A donor in a parabolic well and a perpendicular magnetic field

The confinement has ω_z = 4, and B = 1 lies along z. In effective atomic units and without spin, H = ½(p + A)² + 8z² − 1/r, with A = (−½y, ½x, 0). Enclose E, the lowest level with L_z = m = −3 and even parity under z → −z, in the 3D continuum.

Bounds, including intermediate ones, are rounded outwards (lower ones down, upper ones up). Gaps and percentages come from the printed numbers.

In this sector H = H₀ − 1/r with H₀ = ½p² + 0.125ρ² + 8z² − 1.5, where ρ² = x² + y². Its transverse frequency is 0.5. Its spectrum in the sector starts at E₀ = 4·0.5 + 0.5·4 − 1.5 = 2.5.

Dropping the harmonic terms leaves the Coulomb level n = 4, so E ≥ −1/32 − 1.5. By the diamagnetic inequality, 0.25(p + A)² − 1/r ≥ −0.5/0.5. The rest of H is at least 1.6642, so E ≥ 0.6642. The tangent 0.125ρ² ≥ 1.4385 − 4.13875/ρ² turns |m| = 3 into 0.85 and n into 1.85, so dropping the well in z, E ≥ −0.2076. Giving 0.06p² to the attraction puts its level n = 4 at −0.03125/0.12. Then H₀ − 0.06p² starts at 4·√0.88 − 1.5 ≥ 2.2523. Together, E ≥ 1.9918. From above, the trial function r³ e^(−λr) with nℓ = 4f has ⟨H⟩ = 0.5λ² − 0.25λ − 1.5 + 22.5/λ², and λ = 2.7 gives E ≤ 4.5565.

To prove E ≥ ε, show that H − ε has no negative eigenvalue. For a share t of the kinetic energy, write H − ε = [t(p² + λ²)/2 − 1/r] + W. The bracket is diagonal in the Sturmians, which are Coulomb functions with the common exponent λ and ⟨1/r⟩ = 1. Its entries are tλn − 1, with n = radial nodes + ℓ + 1, so only the first few are negative. If W ≥ 0, then W ≥ WP(PWP)⁻¹PW for any projector P (Aronszajn), and with P on a few Sturmians that leaves a finite matrix. For one function φ, with w = ⟨s, Wφ⟩ on each Sturmian s, the determinant changes sign, so that one negative eigenvalue is lifted, if ⟨φ, Wφ⟩ + Σw²/(tλn − 1) < 0. Sturmians left out of a table have w = 0.

Take t = 0.073, λ = 3 and ε = 2.022. Then H₀ − 0.0365p² starts at 4·√0.927 − 1.5 ≥ 2.3512. That is at least ε + tλ²/2 = 2.3505, so W ≥ 0. For the single Sturmian φ with nℓ = 4f,
  Wφ = [11.124/r − 8.022 + 0.125ρ² + 8z²]φ.
The table has each operator's element between s and φ at λ = 1. By scaling, w is their sum with the weights −8.022/3 = −2.674, 0.125/3³ ≈ 0.0046296 and 8/3³ ≈ 0.29630, plus 11.124 for s = φ.
s (nℓ) | overlap | ρ² | z² | w | tλn − 1 | w²/(tλn − 1)
4f | 4 | 80 | 10 | 3.761 | −0.124 | −114.1
5f | −√2 | −60√2 | −15√2/2 | 0.2460 | 0.095 | 0.6370
6f | 0 | 40 | 5 | 1.667 | 0.314 | 8.850
6h | 0 | −8√5 | 8√5 | 5.218 | 0.314 | 86.71
7f | 0 | −4√30/3 | −√30/6 | −0.3043 | 0.533 | 0.1737
7h | 0 | 4√15/3 | −4√15/3 | −1.506 | 0.533 | 4.255
The last column and ⟨φ, Wφ⟩ = 3.761 add up to −9.7 < 0. That lifts the bracket's only negative entry, so E ≥ 2.022.

Now P takes all Sturmians with n ≤ N. The upper bound is Rayleigh–Ritz's in the same shells, with its own λ, and both are checked in interval arithmetic.
N | functions | λ | t | lower | upper | gap/binding | seconds, given λ
4 | 1 | 3 | 0.073 | 2.02 | 4.6 | 6.5 | 0.009
5 | 2 | 2.5 | 0.088 | 2.04 | 4.4 | 5.9 | 0.009
6 | 4 | 3.5 | 0.054 | 2.059 | 3.00 | 2.4 | 0.009
8 | 9 | 4 | 0.042 | 2.079 | 2.47 | 0.98 | 0.01
10 | 16 | 3 | 0.0624 | 2.092 | 2.26 | 0.42 | 0.01
13 | 30 | 4 | 0.04 | 2.0991 | 2.161 | 0.16 | 0.01
17 | 56 | 5 | 0.02745 | 2.10145 | 2.1096 | 0.020 | 0.02
23 | 110 | 5 | 0.02742 | 2.102028 | 2.10236 | 8.3e-4 | 0.06
31 | 210 | 6 | 0.01988 | 2.102066 | 2.1021155 | 1.2e-4 | 0.2
43 | 420 | 6 | 0.01988 | 2.10211354 | 2.10211370 | 4.0e-7 | 0.9
The binding energy obeys 0.39788630 ≤ E₀ − E ≤ 0.39788646, and relative gaps use its lower end. The earlier lower bounds fall short of the best upper one by 913% (free atom), 361% (diamagnetic inequality), 580% (tangent), 28% (shared kinetic energy) and 20% (one-function projection). For a host like ZnO (mass 0.27, permittivity 8) the energy unit is 115 meV, so this level lies about 45.8 meV below E₀ at 268 T.

Keeping only the lowest angular momenta, at N = 31 and the same λ, with t searched afresh:
max ℓ | its weight in ψ at N = 43 (uncertified) | lower | upper
3 | 0.6783 | 1.91 | 4.3
5 | 0.2090 | 2.031 | 2.93
7 | 0.0749 | 2.069 | 2.45
9 | 0.0257 | 2.087 | 2.25
11 | 0.0084 | 2.0963 | 2.159

The best Ritz function's moments (uncertified), with the first trial's in brackets, are ⟨1/r⟩ ≈ 0.409 (0.675), ⟨ρ²⟩ ≈ 7.25 (2.74) and ⟨z²⟩ ≈ 0.125 (0.343).

Varying a factor on the confining frequencies:
factor | E₀ | binding at least | at most
0.3 | 1.1 | 0.38783 | 0.38784
0.7 | 1.9 | 0.39581 | 0.39582
1 | 2.5 | 0.39788 | 0.39789
1.4 | 3.3 | 0.39934 | 0.39936

The sector's lowest level of H + gρ² is concave in g, and its slope is the mean ⟨ρ²⟩. So the chords between lower bounds at ±g and E ≤ 2.10211370 enclose that mean.
g | lower at g | lower at −g | mean ≥ | ≤
0.04 | 2.37292820 | 1.78606461 | 6.7 | 8.0
0.004 | 2.13088474 | 2.07290395 | 7.19 | 7.31
0.0004 | 2.10501005 | 2.09921264 | 7.240 | 7.253
The magnetic moment is −dE/dB = 1.5 − 0.25⟨ρ²⟩, so it lies between −0.3133 and −0.3100.